Two bosons on a ring with a sideways force

Two bosons (ħ = m = 1) move in the continuum on a ring of circumference 16, with −8 ≤ x ≤ 8, in the potential v(x) = −2 cos(πx/8). They have the Rydberg-dressed repulsion w(r) = 1/[1 + r⁶] along the chord r = (16/π)|sin(πΔx/16)|. E is the lowest level without flux. What does a flux Φ of half a quantum do?

Bounds, including those on one-particle levels, are rounded outwards (lower ones down, upper ones up). Gaps come from the printed numbers.

The lowest one-particle levels are:
Φ | orbital | free wavenumber | energy to first order in v | certified at least
0 | 1 | 0 | 0 + 0 | −1.728
0 | 2, 3 | ±(1/8)π | 0.077 + 0 ± 0 | −1.192, −0.678
0 | 4, 5 | ±(1/4)π | 0.308 + 0 ± 0 | −0.186, 0.281
½ | 1, 2 | ±(1/16)π | 0.019 + 0 ± 1.000 | −1.728, −1.192
Dropping w gives E ≥ −2 × 1.728 = −3.456.

A preliminary trial state gives E ≤ −3.03. Bazley's inequality w ≥ P[P(w + c)⁻¹P]⁻¹P − c holds for any projection P and shift c > 0. If P keeps the orbital products with energy under the cutoff −3.03 + c, all others stay at or above −3.03, and a finite matrix gives the bound. For the orbitals (1,1) alone, ⟨w⟩ ≈ 0.547 would become 1/1.161 − 0.5 ≈ 0.361 at c = 0.5. The cutoff −2.53 keeps (1,1) and (1,2), where 1/(w + 0.5) ≈ [[1.161, 0], [0, 1.173]]. From unrounded entries and orbital energies, H becomes [[−3.0934, 0], [0, −2.5666]], which gives −3.094. The best trial state's main configurations in the first eight orbitals have these uncertified weights.
orbitals | energy | in that matrix's lowest state | in the best trial state
(1,1) | −2 × 1.728 = −3.456 | 1.0000 | 0.8888
(1,3) | −1.728 − 0.678 = −2.406 | left out | 0.0533
(2,2) | −2 × 1.192 = −2.384 | left out | 0.0502
(2,4) | −1.192 − 0.186 = −1.378 | left out | 0.0031
(3,3) | −2 × 0.678 = −1.356 | left out | 0.0022
(1,5) | −1.728 + 0.281 = −1.447 | left out | 0.0010
(3,5) | −0.678 + 0.281 = −0.397 | left out | 0.0005
all others | – | under 0.0005 | 0.0009

Rayleigh–Ritz gives upper bounds, and gaps are relative to w's effect, 0.422.
c | cutoff | states | lower | upper | gap | time
0.5 | −2.53 | 2 | −3.10 | −2.90 | 47% | 20 ms
1.5 | −1.53 | 6 | −3.042 | −3.017 | 5.9% | 20 ms
3 | −0.03 | 18 | −3.0353 | −3.0321 | 0.76% | 30 ms
5 | 1.97 | 46 | −3.03442 | −3.03350 | 0.22% | 30 ms
10 | 6.97 | 149 | −3.03407 | −3.03369 | 0.090% | 60 ms
30 | 26.97 | 564 | −3.0339133 | −3.0339056 | 0.0018% | 0.40 s
At the fixed cutoff 6.97, c = 0.5 gives −3.03722, c = 5 gives −3.03439, c = 10 gives −3.03407 and c = 11 gives only the omitted states' 6.97 − 11 = −4.03. Altogether −3.0339133 ≤ E ≤ −3.0339056.

The same method encloses the other state.
state | bound without w | main orbitals and weight | lower | upper | minus E
lowest level at Φ = ½ | −3.456 | (1,1), 89% | −3.0339133 | −3.0339055 | [−0.0000077, 0.0000078]
These enclosures do not resolve the ground state's shift, though the diamagnetic inequality says that it cannot be negative.

Other repulsions give:
w | ground state at Φ = 0 | at Φ = ½ | shift
0.1/[1 + r⁶] | [−3.40089, −3.40088] | [−3.40089, −3.40088] | [−0.00001, 0.00001]
0.25/[1 + r⁶] | [−3.32509, −3.32508] | [−3.32509, −3.32508] | [−0.00001, 0.00001]
0.5/[1 + r⁶] | [−3.21160, −3.21159] | [−3.21160, −3.21159] | [−0.00001, 0.00001]
1.5/[1 + r⁶] | [−2.91386, −2.91384] | [−2.91386, −2.91384] | [−0.00002, 0.00002]